# Anderson's bound from overlapping clusters, with boundary terms: 5 electrons in 4 orbitals of CH₃CH₂···H···OCHO with H1 1.09 Å from C2 and 2.26 Å from O9

The reacting complex CH₃CH₂···H···OCHO, with H1 1.09 Å from C2 and 2.26 Å from O9, in a straight line. Its heavy atoms lie in the xy plane. We keep 5 electrons in 4 atom-centred combinations of ROHF/6-31G orbitals of the doublet, and freeze the other 36. They are 1 = s(H1), 2 = sp(C2→H1), 3 = pz(O9), 4 = p(O9). Only the Coulomb integrals (pp|qq) and the larger exchange integrals (pq|pq) are kept, and the mean field of the others is included in h. Off-diagonal elements of h that are smaller than 30 millihartree are dropped.

H = Σ h_pq E_pq + ½ Σ (pq|rs) (E_pq E_rs − δ_qr E_ps), where E_pq = a†_p↑ a_q↑ + a†_p↓ a_q↓. It is defined by these rounded integrals, in units of 5 millihartree, with h_pq = h_qp and (pq|rs) = (qp|rs) = (rs|pq). Any others are zero.
h11 = −312, h22 = −286, h33 = −484, h44 = −490, h12 = −82, h14 = 10
(11|11) = 166, (11|22) = 98, (11|33) = 48, (11|44) = 51, (22|22) = 157, (22|33) = 33, (22|44) = 35, (33|33) = 147, (33|44) = 137, (44|44) = 158
(34|34) = 7

Proved bounds are rounded outwards, and the gaps between them come from the printed numbers. Means, estimates and other approximate numbers below are rounded one at a time, so a list of them can miss its exact total in the last digit, and one that shows as zero may just be small. The bounds and gains that are used to compare choices come from unrounded coefficients, so a proof with rounded ones can differ from them. Choices that are combined are tuned again together, so their gains do not simply add.

The aim is to bound the lowest energy E of 5 electrons from below. If H is a sum of terms H_c on small clusters, and each has the lowest level e_c, then every H_c − e_c is a sum of squares, and E ≥ Σ e_c. Let z1 = E_11 − 1 be the excess of electrons in orbital 1, S1 its spin, T12 = E_12 + E_21 a hop and P12 = (E_12² + E_21²)/2 a pair hop, and so on.

## A trial state

For an upper bound use a Gutzwiller state ψ. Start from the determinant with these molecular orbitals, given as unnormalized combinations of orbitals 1 to 4:
two electrons in each of (8, 10, 0, −1) and (0, 0, 1, 0)
one up electron in (0, 1, 0, 20)
Expand it in occupations of the original orbitals, and multiply each term by g_p for every doubly occupied p, with g = (0.95, 0.75, 1, 0.9).
Summing exactly over its determinants gives ⟨z⟩ ≈ (−0.09, 0.09, 1.00, 0.01) and E ≤ −1433.09.

## Making H short-ranged

Choose a few clusters so that every hop and exchange integral lies in one, preferring those whose couplings are strong and share an orbital: A = {1, 2, 4} and B = {1, 3, 4}. We allow at most four clusters of three orbitals, and stop sooner if an extra one would add little in that respect.
In terms of the z, H has the constant −1173.5, the linear terms −32 z1 − 41.5 z2 − 196 z3 − 191.5 z4, and the repulsion ½ Σ J_pq z_p z_q, with J_pq = (pp|qq) − ½ (pq|pq) for p ≠ q and J_pp = (pp|pp). An exchange integral also contributes (pq|pq)(P_pq − 2 S_p·S_q). The repulsion reaches beyond the clusters, so split it into a part that fits inside them and a long-ranged part W(z) that is a sum of squares when the charges add up to zero. The more is kept inside, the less is lost with W. Tuned numerically for clusters that share each term equally, and rounded, the part inside is
48.1 z1² + 66.5 z2² + 3.4 z3² + 24.1 z4² + 51.2 z1 z2 − 5.9 z1 z3 − 3.5 z1 z4 + 1.7 z2 z4 + 10 z3 z4
Exact elimination shows that the rest, W, is nonnegative for charges that add up to zero. So W(z − m) ≥ 0 for m = (−0.1, 0.1, 1, 0), which is near ⟨z⟩ and has the same sum as z. Dropping that square leaves W(z) − W(z − m), which has at most a constant and terms that are linear in z. Since Σ z = 1, we can also take a tuned chemical potential μ = −46 from every linear term and put it in the constant, which matters because the number of electrons in a cluster is not fixed. Then
H ≥ −1287.511 + 65.6 z1 + 35.22 z2 − 11.89 z3 − 24.12 z4 + 48.1 z1² + 66.5 z2² + 3.4 z3² + 24.1 z4² + 51.2 z1 z2 − 5.9 z1 z3 − 3.5 z1 z4 + 1.7 z2 z4 + 10 z3 z4 − 82 T12 + 10 T14 − 14 S3·S4 + 7 P34

## Equal shares

Divide each term about equally among the clusters that contain it:
HA = 32.8 z1 + 35.22 z2 − 12.1 z4 + 24.1 z1² + 66.5 z2² + 12.1 z4² + 51.2 z1 z2 − 82 T12 − 1.8 z1 z4 + 5 T14 + 1.7 z2 z4
HB = 32.8 z1 − 11.89 z3 − 12.02 z4 + 24 z1² + 3.4 z3² + 12 z4² − 5.9 z1 z3 − 1.7 z1 z4 + 5 T14 + 10 z3 z4 − 14 S3·S4 + 7 P34

| cluster | lowest level, rounded down, with its three best numbers of electrons |
| --- | --- |
| A | −121.8 with 2 (singlet); −145.75 with 3 (doublet); −145.74 with 4 (singlet) |
| B | −13.04 with 2 (singlet); −12.98 with 3 (doublet); −12.98 with 4 (singlet) |

So E ≥ −1287.511 − 145.75 − 13.04 = −1446.301.

## Where the clusters disagree

The bound can be low because we dropped a square, or because the separate ground states of the clusters fail to fit together into one state of all the electrons. To fit, they must at least agree about the orbitals that they share. We compare seven types of operator on those orbitals: charges, squared charges, products of charges, hops, spin couplings, pair hops and hops times charges, by which we mean (z_p + z_q) T_pq. Here are the means in those ground states, for up to three operators of each type, on which they differ most.

| operator | in each cluster | in ψ |
| --- | --- | --- |
| z1 | 0.01 in A, −0.95 in B | −0.09 |
| z4 | 0.00 in A, 0.57 in B | 0.01 |
| z1² | 0.44 in A, 0.95 in B | 0.42 |
| z4² | 0.00 in A, 0.95 in B | 0.01 |
| z1 z4 | 0.00 in A, −0.57 in B | 0.00 |
| T14 | −0.10 in A, −0.55 in B | −0.15 |
| S1·S4 | 0.00 in A, −0.04 in B | 0.00 |

Adding x times an operator to one cluster and taking it from another leaves the sum unchanged. To first order it raises the bound by x times the difference of the means, so it should be added where its mean is larger. But that holds only until another level of a cluster becomes its lowest, which can be almost at once, as tuning μ tends to leave two levels nearly tied. So the means are only a guide. Even operators that aren't in H can be moved.

Here is the bound when some types of operator may be moved in the best way, with μ and the split of the repulsion tuned again each time (computed, not proved). With exactly equal shares it is about −1446.16, and all the types together would give about −1433.17. To find which of them matter, add them one at a time, best first. Stop at four, or once all the rest would gain less than 1 millihartree or 8% of the remaining gap to the upper bound. Besides rounding, two things can make a proof fall short of these bounds: its tuning favours small coefficients, and leaves W a safety margin.

Alone: charges, −1434.00; squared charges, −1439.29; products of charges, −1443.23; hops, −1442.28; spin couplings, −1444.02; pair hops, −1445.90; hops times charges, −1445.80. Take the charges.

Adding next: squared charges, −1433.65; products of charges, −1433.63; hops, −1433.30; spin couplings, −1433.22; pair hops, −1433.66; hops times charges, −1433.98. Take the spin couplings.

## A second bound

Tuned again for that choice, and rounded, the part inside is
0.1 z1² + 25.4 z2² + 71.6 z3² + 86.7 z4² − 37.9 z1 z2 − 14.5 z1 z3 − 17.4 z1 z4 − 3.8 z2 z4 + 143.9 z3 z4
Exact elimination shows that the new W is also nonnegative for charges that add up to zero. With the same m, and μ = −10.3,
H ≥ −1182.751 + 37.81 z1 − 1.17 z2 − 184.85 z3 − 194.56 z4 + 0.1 z1² + 25.4 z2² + 71.6 z3² + 86.7 z4² − 37.9 z1 z2 − 14.5 z1 z3 − 17.4 z1 z4 − 3.8 z2 z4 + 143.9 z3 z4 − 82 T12 + 10 T14 − 14 S3·S4 + 7 P34

Letting the charges and spin couplings move, and rounding, gives
HA = 23.2 z1 − 1.17 z2 − 43.7 z4 + 0.1 z1² + 25.4 z2² + 43.4 z4² − 37.9 z1 z2 − 82 T12 − 8.7 z1 z4 + 5 T14 + 1.9 S1·S4 − 3.8 z2 z4
HB = 14.61 z1 − 184.85 z3 − 150.86 z4 + 71.6 z3² + 43.3 z4² − 14.5 z1 z3 − 8.7 z1 z4 + 5 T14 − 1.9 S1·S4 + 143.9 z3 z4 − 14 S3·S4 + 7 P34

| cluster | lowest level, rounded down, with its three best numbers of electrons |
| --- | --- |
| A | −85.41 with 2 (singlet); −136.83 with 3 (doublet); −136.76 with 4 (singlet) |
| B | −113.91 with 3 (doublet); −113.77 with 4 (singlet); −113.82 with 5 (doublet) |

So E ≥ −1182.751 − 136.83 − 113.91 = −1433.491.

The lower bound is at most 0.41 below the upper bound. Evaluating each nonnegative part in ψ shows where that slack lies.

| part | slack |
| --- | --- |
| the dropped square W(z − m) | 0.09 |
| cluster A, above its lowest level | 0.09 |
| cluster B, above its lowest level | 0.21 |
| rounding of the total and of the rows above | 0.02 |

## Result

So, rounding outwards, −1433.50 ≤ E ≤ −1433.09 is proved for this Hamiltonian. The window is 0.41 wide (about 2.0 millihartree). Diagonalizing in floating point gives E ≈ −1433.17, which isn't part of the proof.

# The same method for 5 electrons in 4 orbitals of CH₃CH₂···H···OCHO with H1 1.32 Å from C2 and 1.20 Å from O9

The reacting complex CH₃CH₂···H···OCHO, with H1 1.32 Å from C2 and 1.20 Å from O9, in a straight line. Its heavy atoms lie in the xy plane. We keep 5 electrons in 4 atom-centred combinations of ROHF/6-31G orbitals of the doublet, and freeze the other 36. They are 1 = s(H1), 2 = sp(O9→H1), 3 = p(O9), 4 = sp(C2). Only the Coulomb integrals (pp|qq) and the larger exchange integrals (pq|pq) are kept, and the mean field of the others is included in h.

H = Σ h_pq E_pq + ½ Σ (pq|rs) (E_pq E_rs − δ_qr E_ps), where E_pq = a†_p↑ a_q↑ + a†_p↓ a_q↓. It is defined by these rounded integrals, in units of 5 millihartree, with h_pq = h_qp and (pq|rs) = (qp|rs) = (rs|pq). Any others are zero.
h11 = −396, h22 = −582, h33 = −535, h44 = −288, h12 = −64, h14 = −66, h24 = 6
(11|11) = 173, (11|22) = 95, (11|33) = 77, (11|44) = 86, (22|22) = 177, (22|33) = 140, (22|44) = 49, (33|33) = 141, (33|44) = 44, (44|44) = 130
(23|23) = 9

The aim is to bound the lowest energy E of 5 electrons from below.

## A trial state

For an upper bound use a Gutzwiller state ψ. Start from the determinant with these molecular orbitals, given as unnormalized combinations of orbitals 1 to 4:
two electrons in each of (6, 10, 0, 5) and (0, 0, 1, 0)
one up electron in (3, −6, 0, 10)
Expand it in occupations of the original orbitals, and multiply each term by g_p for every doubly occupied p, with g = (1, 0.6, 1, 0.6).
Summing exactly over its determinants gives ⟨z⟩ ≈ (−0.25, 0.32, 1.00, −0.07) and E ≤ −1607.53.

## Making H short-ranged

Choose a few clusters so that every hop and exchange integral lies in one, preferring those whose couplings are strong and share an orbital: A = {1, 2, 3} and B = {1, 2, 4}. We allow at most four clusters of three orbitals, and stop sooner if an extra one would add little in that respect.
In terms of the z, H has the constant −1314.5, the linear terms −51.5 z1 − 214 z2 − 208 z3 − 44 z4, and the repulsion ½ Σ J_pq z_p z_q, with J_pq = (pp|qq) − ½ (pq|pq) for p ≠ q and J_pp = (pp|pp). An exchange integral also contributes (pq|pq)(P_pq − 2 S_p·S_q). The repulsion reaches beyond the clusters, so split it into a part that fits inside them and a long-ranged part W(z) that is a sum of squares when the charges add up to zero. Tuned numerically for clusters that share each term equally, and rounded, the part inside is
9.8 z1² + 17.5 z2² + 11.3 z3² + 80.1 z4² − 52.6 z1 z2 − 58.8 z1 z3 + 24.4 z1 z4 + 5.4 z2 z3 − 6.8 z2 z4
Exact elimination shows that the rest, W, is nonnegative for charges that add up to zero. So W(z − m) ≥ 0 for m = (−0.2, 0.3, 1, −0.1), which is near ⟨z⟩ and has the same sum as z. Dropping that square leaves W(z) − W(z − m), which has at most a constant and terms that are linear in z. Since Σ z = 1, we can also take a tuned chemical potential μ = −42.7 from every linear term and put it in the constant, which matters because the number of electrons in a cluster is not fixed. Then
H ≥ −1423.879 + 134.44 z1 − 33.7 z2 − 39.43 z3 + 50.14 z4 + 9.8 z1² + 17.5 z2² + 11.3 z3² + 80.1 z4² − 52.6 z1 z2 − 58.8 z1 z3 + 24.4 z1 z4 + 5.4 z2 z3 − 6.8 z2 z4 − 64 T12 − 66 T14 − 18 S2·S3 + 9 P23 + 6 T24

## Equal shares

Divide each term about equally among the clusters that contain it:
HA = 67.2 z1 − 16.9 z2 − 39.43 z3 + 4.9 z1² + 8.8 z2² + 11.3 z3² − 26.3 z1 z2 − 32 T12 − 58.8 z1 z3 + 5.4 z2 z3 − 18 S2·S3 + 9 P23
HB = 67.24 z1 − 16.8 z2 + 50.14 z4 + 4.9 z1² + 8.7 z2² + 80.1 z4² − 26.3 z1 z2 − 32 T12 + 24.4 z1 z4 − 66 T14 − 6.8 z2 z4 + 6 T24

| cluster | lowest level, rounded down, with its three best numbers of electrons |
| --- | --- |
| A | −76.83 with 1 (doublet); −76.8 with 2 (triplet); −76.83 with 4 (singlet) |
| B | −116.79 with 2 (singlet); −122.81 with 3 (doublet); −122.81 with 4 (singlet) |

So E ≥ −1423.879 − 76.83 − 122.81 = −1623.519.

## Where the clusters disagree

The bound can be low because we dropped a square, or because the separate ground states of the clusters fail to fit together into one state of all the electrons. Here are the means in those ground states, for up to three operators of each type, on which they differ most.

| operator | in each cluster | in ψ |
| --- | --- | --- |
| z1 | −0.96 in A, 0.02 in B | −0.25 |
| z2 | −0.04 in A, 0.94 in B | 0.32 |
| z1² | 0.96 in A, 0.40 in B | 0.47 |
| z2² | 0.04 in A, 0.94 in B | 0.41 |
| T12 | 0.39 in A, 0.49 in B | 1.44 |
| (z1 + z2) T12 | −0.39 in A, 0.29 in B | 0.10 |

Here is the bound when some types of operator may be moved in the best way, with μ and the split of the repulsion tuned again each time (computed, not proved). With exactly equal shares it is about −1623.48, and all the types together would give about −1607.72.

Alone: charges, −1618.52; squared charges, −1622.09; products of charges, −1622.01; hops, −1611.76; spin couplings, −1612.08; pair hops, −1618.61; hops times charges, −1622.05. Take the hops.

Adding next: charges, −1610.51; squared charges, −1608.33; products of charges, −1609.92; spin couplings, −1608.21; pair hops, −1610.58; hops times charges, −1611.50. Take the spin couplings.

Adding next: charges, −1607.73; squared charges, −1607.73; products of charges, −1607.88; pair hops, −1608.11; hops times charges, −1608.01. Take the charges.

## A second bound

Tuned again for that choice, and rounded, the part inside is
8.7 z1² + 48 z2² + 28.9 z3² + 56.4 z4² − 23.2 z1 z2 − 36.2 z1 z3 − 0.3 z1 z4 + 59.5 z2 z3
Exact elimination shows that the new W is also nonnegative for charges that add up to zero. With the same m, and μ = −23.2,
H ≥ −1375.067 + 80.61 z1 − 119.04 z2 − 105.84 z3 + 18.92 z4 + 8.7 z1² + 48 z2² + 28.9 z3² + 56.4 z4² − 23.2 z1 z2 − 36.2 z1 z3 − 0.3 z1 z4 + 59.5 z2 z3 − 64 T12 − 66 T14 − 18 S2·S3 + 9 P23 + 6 T24

Letting the hops, spin couplings and charges move, and rounding, gives
HA = 42.2 z1 − 76.6 z2 − 105.84 z3 + 4.3 z1² + 24 z2² + 28.9 z3² − 11.6 z1 z2 − 14.9 T12 − 25.5 S1·S2 − 36.2 z1 z3 + 59.5 z2 z3 − 18 S2·S3 + 9 P23
HB = 38.41 z1 − 42.44 z2 + 18.92 z4 + 4.4 z1² + 24 z2² + 56.4 z4² − 11.6 z1 z2 − 49.1 T12 + 25.5 S1·S2 − 0.3 z1 z4 − 66 T14 + 6 T24

| cluster | lowest level, rounded down, with its three best numbers of electrons |
| --- | --- |
| A | −83.39 with 3 (doublet); −83.37 with 4 (singlet); −83.34 with 5 (doublet) |
| B | −117.08 with 2 (singlet); −149.36 with 3 (doublet); −149.4 with 4 (singlet) |

So E ≥ −1375.067 − 83.39 − 149.4 = −1607.857.

The lower bound is at most 0.33 below the upper bound.

| part | slack |
| --- | --- |
| the dropped square W(z − m) | 0.05 |
| cluster A, above its lowest level | 0.07 |
| cluster B, above its lowest level | 0.20 |
| rounding of the total and of the rows above | 0.01 |

## Result

So, rounding outwards, −1607.86 ≤ E ≤ −1607.53 is proved for this Hamiltonian. The window is 0.33 wide (about 1.7 millihartree). Diagonalizing in floating point gives E ≈ −1607.72, which isn't part of the proof.

# The same method for 5 electrons in 4 orbitals of CH₃CH₂···H···OCHO with H1 1.79 Å from C2 and 1.01 Å from O9

The reacting complex CH₃CH₂···H···OCHO, with H1 1.79 Å from C2 and 1.01 Å from O9, in a straight line. We keep 5 electrons in 4 atom-centred combinations of ROHF/6-31G orbitals of the doublet, and freeze the other 36. They are 1 = s(H1), 2 = sp(O9→H1), 3 = p(O9), 4 = sp(C2). Only the Coulomb integrals (pp|qq) and the larger exchange integrals (pq|pq) are kept, and the mean field of the others is included in h.

H = Σ h_pq E_pq + ½ Σ (pq|rs) (E_pq E_rs − δ_qr E_ps), where E_pq = a†_p↑ a_q↑ + a†_p↓ a_q↓. It is defined by these rounded integrals, in units of 5 millihartree, with h_pq = h_qp and (pq|rs) = (qp|rs) = (rs|pq). Any others are zero.
h11 = −423, h22 = −646, h33 = −545, h44 = −269, h12 = −91, h14 = −39, h24 = 9
(11|11) = 165, (11|22) = 109, (11|33) = 82, (11|44) = 70, (22|22) = 208, (22|33) = 147, (22|44) = 46, (33|33) = 142, (33|44) = 40, (44|44) = 121
(23|23) = 14

The aim is to bound the lowest energy E of 5 electrons from below.

## A trial state

For an upper bound use a Gutzwiller state ψ. Start from the determinant with these molecular orbitals, given as unnormalized combinations of orbitals 1 to 4:
two electrons in each of (11, 20, 0, 3) and (0, 0, 1, 0)
one up electron in (4, −5, 0, 20)
Expand it in occupations of the original orbitals, and multiply each term by g_p for every doubly occupied p, with g = (1, 0.7, 1, 0.6).
Summing exactly over its determinants gives ⟨z⟩ ≈ (−0.32, 0.38, 1.00, −0.06) and E ≤ −1716.69.

## Making H short-ranged

Choose a few clusters so that every hop and exchange integral lies in one, preferring those whose couplings are strong and share an orbital: A = {1, 2, 3} and B = {1, 2, 4}. We allow at most four clusters of three orbitals, and stop sooner if an extra one would add little in that respect.
In terms of the z, H has the constant −1396, the linear terms −79.5 z1 − 247 z2 − 212 z3 − 52.5 z4, and the repulsion ½ Σ J_pq z_p z_q, with J_pq = (pp|qq) − ½ (pq|pq) for p ≠ q and J_pp = (pp|pp). An exchange integral also contributes (pq|pq)(P_pq − 2 S_p·S_q). The repulsion reaches beyond the clusters, so split it into a part that fits inside them and a long-ranged part W(z) that is a sum of squares when the charges add up to zero. Tuned numerically for clusters that share each term equally, and rounded, the part inside is
20 z1² − 4.6 z2² + 86.9 z4² − 62 z1 z2 − 47 z1 z3 + 34 z1 z4 − 35.2 z2 z3 − 36.1 z2 z4
Exact elimination shows that the rest, W, is nonnegative for charges that add up to zero. So W(z − m) ≥ 0 for m = (−0.3, 0.4, 1, −0.1), which is near ⟨z⟩ and has the same sum as z. Dropping that square leaves W(z) − W(z − m), which has at most a constant and terms that are linear in z. Since Σ z = 1, we can also take a tuned chemical potential μ = −7.2 from every linear term and put it in the constant, which matters because the number of electrons in a cluster is not fixed. Then
H ≥ −1501.593 + 84 z1 − 37.23 z2 − 35.42 z3 + 22.02 z4 + 20 z1² − 4.6 z2² + 86.9 z4² − 62 z1 z2 − 47 z1 z3 + 34 z1 z4 − 35.2 z2 z3 − 36.1 z2 z4 − 91 T12 − 39 T14 − 28 S2·S3 + 14 P23 + 9 T24

## Equal shares

Divide each term about equally among the clusters that contain it:
HA = 42 z1 − 18.6 z2 − 35.42 z3 + 10 z1² − 2.3 z2² − 31 z1 z2 − 45.5 T12 − 47 z1 z3 − 35.2 z2 z3 − 28 S2·S3 + 14 P23
HB = 42 z1 − 18.63 z2 + 22.02 z4 + 10 z1² − 2.3 z2² + 86.9 z4² − 31 z1 z2 − 45.5 T12 + 34 z1 z4 − 39 T14 − 36.1 z2 z4 + 9 T24

| cluster | lowest level, rounded down, with its three best numbers of electrons |
| --- | --- |
| A | −117.49 with 4 (singlet); −115.78 with 5 (doublet); −117.52 with 6 (singlet) |
| B | −80.65 with 2 (singlet); −100.02 with 3 (doublet); −100.06 with 4 (singlet) |

So E ≥ −1501.593 − 117.52 − 100.06 = −1719.173.

## Where the clusters disagree

The bound can be low because we dropped a square, or because the separate ground states of the clusters fail to fit together into one state of all the electrons. Here are the means in those ground states, for up to three operators of each type, on which they differ most.

| operator | in each cluster | in ψ |
| --- | --- | --- |
| z1 | 1.00 in A, −0.07 in B | −0.32 |
| z2 | 1.00 in A, 0.83 in B | 0.38 |
| z1² | 1.00 in A, 0.40 in B | 0.50 |
| z2² | 1.00 in A, 0.84 in B | 0.51 |
| z1 z2 | 1.00 in A, −0.17 in B | −0.47 |
| T12 | 0.00 in A, 0.84 in B | 1.76 |
| S1·S2 | 0.00 in A, −0.05 in B | −0.34 |
| P12 | 0.00 in A, 0.05 in B | 0.32 |
| (z1 + z2) T12 | 0.00 in A, 0.45 in B | 0.06 |

Here is the bound when some types of operator may be moved in the best way, with μ and the split of the repulsion tuned again each time (computed, not proved). With exactly equal shares it is about −1719.05, and all the types together would give about −1716.78.

Alone: charges, −1718.74; squared charges, −1718.90; products of charges, −1719.04; hops, −1717.97; spin couplings, −1718.39; pair hops, −1718.83; hops times charges, −1718.55. Take the hops.

Adding next: charges, −1717.83; squared charges, −1716.81; products of charges, −1717.11; spin couplings, −1716.80; pair hops, −1717.29; hops times charges, −1717.65. Take the spin couplings.

## A second bound

Tuned again for that choice, and rounded, the part inside is
10.1 z1² + 38.8 z2² + 28.6 z3² + 62.8 z4² − 28.5 z1 z2 − 32.7 z1 z3 + 32.5 z2 z3 − 16.8 z2 z4
Exact elimination shows that the new W is also nonnegative for charges that add up to zero. With the same m, and μ = −40.2,
H ≥ −1483.203 + 79.96 z1 − 94.67 z2 − 82.41 z3 + 32.28 z4 + 10.1 z1² + 38.8 z2² + 28.6 z3² + 62.8 z4² − 28.5 z1 z2 − 32.7 z1 z3 + 32.5 z2 z3 − 16.8 z2 z4 − 91 T12 − 39 T14 − 28 S2·S3 + 14 P23 + 9 T24

Letting the hops and spin couplings move, and rounding, gives
HA = 40 z1 − 47.3 z2 − 82.41 z3 + 5 z1² + 19.4 z2² + 28.6 z3² − 14.3 z1 z2 − 17.7 T12 − 30.9 S1·S2 − 32.7 z1 z3 + 32.5 z2 z3 − 28 S2·S3 + 14 P23
HB = 39.96 z1 − 47.37 z2 + 32.28 z4 + 5.1 z1² + 19.4 z2² + 62.8 z4² − 14.2 z1 z2 − 73.3 T12 + 30.9 S1·S2 − 39 T14 − 16.8 z2 z4 + 9 T24

| cluster | lowest level, rounded down, with its three best numbers of electrons |
| --- | --- |
| A | −63.54 with 3 (doublet); −63.5 with 4 (singlet); −63.48 with 5 (doublet) |
| B | −132.12 with 2 (singlet); −170.16 with 3 (doublet); −134.43 with 4 (singlet) |

So E ≥ −1483.203 − 63.54 − 170.16 = −1716.903.

The lower bound is at most 0.22 below the upper bound.

| part | slack |
| --- | --- |
| the dropped square W(z − m) | 0.04 |
| cluster A, above its lowest level | 0.13 |
| cluster B, above its lowest level | 0.04 |
| rounding of the total and of the rows above | 0.01 |

## Result

So, rounding outwards, −1716.91 ≤ E ≤ −1716.69 is proved for this Hamiltonian. The window is 0.22 wide (about 1.1 millihartree). Diagonalizing in floating point gives E ≈ −1716.78, which isn't part of the proof.

# The same method for two C–C π bonds and one C–H σ bond of cis-hex-3-ene-1,5-diyne with its C6–H10 bond stretched to 1.20 Å

cis-hex-3-ene-1,5-diyne (C₆H₄, SMILES C#C/C=C\C#C, with its heavy atoms numbered from the left), with its C6–H10 bond stretched from 1.05 to 1.20 Å. Bond lengths in Å: C3–C4 1.34. We keep 6 electrons in 6 atom-centred combinations of RHF/6-31G orbitals, and freeze the other 34. They are 1 = sp(C6→H10), 2 = s(H10), 3 = p(C3), 4 = p(C4), 5 = p(C5), 6 = p(C6). Only the Coulomb integrals (pp|qq) and the larger exchange integrals (pq|pq) are kept, and the mean field of the others is included in h. Off-diagonal elements of h that are smaller than 30 millihartree are dropped.

H = Σ h_pq E_pq + ½ Σ (pq|rs) (E_pq E_rs − δ_qr E_ps), where E_pq = a†_p↑ a_q↑ + a†_p↓ a_q↓. It is defined by these rounded integrals, in units of 10 millihartree, with h_pq = h_qp and (pq|rs) = (qp|rs) = (rs|pq). Any others are zero.
h11 = −226, h22 = −168, h33 = −131, h44 = −153, h55 = −178, h66 = −202, h12 = −35, h34 = −16, h45 = −15, h46 = 3, h56 = −19
(11|11) = 81, (11|22) = 48, (11|33) = 13, (11|44) = 17, (11|55) = 31, (11|66) = 62, (22|22) = 81, (22|33) = 11, (22|44) = 13, (22|55) = 20, (22|66) = 36, (33|33) = 61, (33|44) = 33, (33|55) = 20, (33|66) = 14, (44|44) = 61, (44|55) = 32, (44|66) = 19, (55|55) = 65, (55|66) = 35, (66|66) = 63
(16|16) = 8

The aim is to bound the lowest energy E of 6 electrons from below.

## A trial state

For an upper bound use a Gutzwiller state ψ. Start from the determinant with these molecular orbitals, given as unnormalized combinations of orbitals 1 to 6:
two electrons in each of (5, 4, 0, 0, 0, 0), (0, 0, 20, 14, 3, −2) and (0, 0, −2, 3, 15, 20)
Expand it in occupations of the original orbitals, and multiply each term by g_p for every doubly occupied p, with g = (0.8, 0.8, 0.45, 0.95, 0.95, 0.5).
Summing exactly over its determinants gives ⟨z⟩ ≈ (0.17, −0.17, 0.00, 0.00, 0.01, −0.01) and E ≤ −766.55.

## Making H short-ranged

Choose a few clusters so that every hop and exchange integral lies in one, preferring those whose couplings are strong and share an orbital: A = {1, 2, 5, 6} and B = {3, 4, 5, 6}. We allow at most three clusters of four orbitals, and stop sooner if an extra one would add little in that respect.
In terms of the z, H has the constant −658, the linear terms −18.5 z1 + 0.5 z2 − 9.5 z3 − 8.5 z4 − 7.5 z5 − 8.5 z6, and the repulsion ½ Σ J_pq z_p z_q, with J_pq = (pp|qq) − ½ (pq|pq) for p ≠ q and J_pp = (pp|pp). An exchange integral also contributes (pq|pq)(P_pq − 2 S_p·S_q). The repulsion reaches beyond the clusters, so split it into a part that fits inside them and a long-ranged part W(z) that is a sum of squares when the charges add up to zero. Tuned numerically for clusters that share each term equally, and rounded, the part inside is
18.1 z1² + 16 z2² + 36.9 z3² + 28.1 z4² − 11.1 z5² + 16.2 z6² + 2 z1 z2 − 28.3 z1 z5 + 26.7 z1 z6 − 35.7 z2 z5 + 8.2 z2 z6 + 38.2 z3 z4 − 16.4 z3 z5 + 5.9 z3 z6 − 13.9 z4 z5 + 1.5 z4 z6 − 23.8 z5 z6
Exact elimination shows that the rest, W, is nonnegative for charges that add up to zero. So W(z − m) ≥ 0 for m = (0.2, −0.2, 0, 0, 0, 0), which is near ⟨z⟩ and has the same sum as z. Dropping that square leaves W(z) − W(z − m), which has at most a constant and terms that are linear in z. Since Σ z = 0, we can also take a tuned chemical potential μ = −3.5 from every linear term and put it in the constant, which matters because the number of electrons in a cluster is not fixed. Then
H ≥ −658.036 − 15.24 z1 + 3.4 z2 − 5.6 z3 − 4.2 z4 − 3.28 z5 − 4.3 z6 + 18.1 z1² + 16 z2² + 36.9 z3² + 28.1 z4² − 11.1 z5² + 16.2 z6² + 2 z1 z2 − 28.3 z1 z5 + 26.7 z1 z6 − 35.7 z2 z5 + 8.2 z2 z6 + 38.2 z3 z4 − 16.4 z3 z5 + 5.9 z3 z6 − 13.9 z4 z5 + 1.5 z4 z6 − 23.8 z5 z6 − 35 T12 − 16 S1·S6 + 8 P16 − 16 T34 − 15 T45 + 3 T46 − 19 T56

## Equal shares

Divide each term about equally among the clusters that contain it:
HA = −15.24 z1 + 3.4 z2 − 1.6 z5 − 2.1 z6 + 18.1 z1² + 16 z2² − 5.5 z5² + 8.1 z6² + 2 z1 z2 − 35 T12 − 28.3 z1 z5 + 26.7 z1 z6 − 16 S1·S6 + 8 P16 − 35.7 z2 z5 + 8.2 z2 z6 − 11.9 z5 z6 − 9.5 T56
HB = −5.6 z3 − 4.2 z4 − 1.68 z5 − 2.2 z6 + 36.9 z3² + 28.1 z4² − 5.6 z5² + 8.1 z6² + 38.2 z3 z4 − 16 T34 − 16.4 z3 z5 + 5.9 z3 z6 − 13.9 z4 z5 − 15 T45 + 1.5 z4 z6 + 3 T46 − 11.9 z5 z6 − 9.5 T56

| cluster | lowest level, rounded down, with its three best numbers of electrons |
| --- | --- |
| A | −70.96 with 2 (singlet); −70.83 with 4 (singlet); −70.69 with 6 (singlet) |
| B | −39.57 with 4 (singlet); −39.6 with 5 (doublet); −39.66 with 6 (singlet) |

So E ≥ −658.036 − 70.96 − 39.66 = −768.656.

## Where the clusters disagree

The bound can be low because we dropped a square, or because the separate ground states of the clusters fail to fit together into one state of all the electrons. Here are the means in those ground states, for up to three operators of each type, on which they differ most.

| operator | in each cluster | in ψ |
| --- | --- | --- |
| z5 | −1.00 in A, 0.92 in B | 0.01 |
| z6 | −0.95 in A, 0.96 in B | −0.01 |
| z5² | 1.00 in A, 0.92 in B | 0.35 |
| z6² | 1.00 in A, 0.96 in B | 0.32 |
| z5 z6 | 0.95 in A, 0.88 in B | −0.29 |
| T56 | 0.01 in A, 0.11 in B | 1.78 |
| (z5 + z6) T56 | 0.00 in A, 0.11 in B | 0.01 |

Here is the bound when some types of operator may be moved in the best way, with μ and the split of the repulsion tuned again each time (computed, not proved). With exactly equal shares it is about −768.34, and all the types together would give about −767.95.

Alone: charges, −768.25; squared charges, −768.27; products of charges, −768.33; hops, −768.25; spin couplings, −768.20; pair hops, −768.31; hops times charges, −768.29. Take the spin couplings.

Adding next: charges, −768.18; squared charges, −767.98; products of charges, −767.99; hops, −767.99; pair hops, −768.02; hops times charges, −768.20. Take the squared charges.

## A second bound

Tuned again for that choice, and rounded, the part inside is
17.9 z1² + 14.2 z2² + 33.3 z3² + 22.7 z4² + 8.2 z5² + 2.2 z6² − 3.9 z1 z5 + 17.8 z1 z6 − 11.3 z2 z5 − 0.7 z2 z6 + 29.2 z3 z4 − 0.7 z3 z5 − 11.8 z3 z6 − 18 z4 z6 − 18.5 z5 z6
Exact elimination shows that the new W is also nonnegative for charges that add up to zero. With the same m, and μ = −3.5,
H ≥ −658.036 − 15.56 z1 + 3.08 z2 − 5.6 z3 − 4.2 z4 − 3.28 z5 − 4.3 z6 + 17.9 z1² + 14.2 z2² + 33.3 z3² + 22.7 z4² + 8.2 z5² + 2.2 z6² − 3.9 z1 z5 + 17.8 z1 z6 − 11.3 z2 z5 − 0.7 z2 z6 + 29.2 z3 z4 − 0.7 z3 z5 − 11.8 z3 z6 − 18 z4 z6 − 18.5 z5 z6 − 35 T12 − 16 S1·S6 + 8 P16 − 16 T34 − 15 T45 + 3 T46 − 19 T56

Letting the spin couplings and squared charges move, and rounding, gives
HA = −15.56 z1 + 3.08 z2 − 1.6 z5 − 2.1 z6 + 17.9 z1² + 14.2 z2² + 3.7 z5² + 11.4 z6² − 35 T12 − 3.9 z1 z5 + 17.8 z1 z6 − 16 S1·S6 + 8 P16 − 11.3 z2 z5 − 0.7 z2 z6 − 9.3 z5 z6 − 9.5 T56 − 13.2 S5·S6
HB = −5.6 z3 − 4.2 z4 − 1.68 z5 − 2.2 z6 + 33.3 z3² + 22.7 z4² + 4.5 z5² − 9.2 z6² + 29.2 z3 z4 − 16 T34 − 0.7 z3 z5 − 11.8 z3 z6 − 15 T45 − 18 z4 z6 + 3 T46 − 9.2 z5 z6 − 9.5 T56 + 13.2 S5·S6

| cluster | lowest level, rounded down, with its three best numbers of electrons |
| --- | --- |
| A | −61.05 with 3 (doublet); −61.02 with 4 (triplet); −60.93 with 5 (doublet) |
| B | −49.04 with 4 (singlet); −47.23 with 5 (doublet); −49.09 with 6 (singlet) |

So E ≥ −658.036 − 61.05 − 49.09 = −768.176.

The lower bound is at most 1.63 below the upper bound.

| part | slack |
| --- | --- |
| the dropped square W(z − m) | 0.73 |
| cluster A, above its lowest level | 0.61 |
| cluster B, above its lowest level | 0.28 |
| rounding of the total and of the rows above | 0.01 |

## Result

So, rounding outwards, −768.18 ≤ E ≤ −766.55 is proved for this Hamiltonian. The window is 1.63 wide (about 16 millihartree). Diagonalizing in floating point gives E ≈ −767.14, which isn't part of the proof.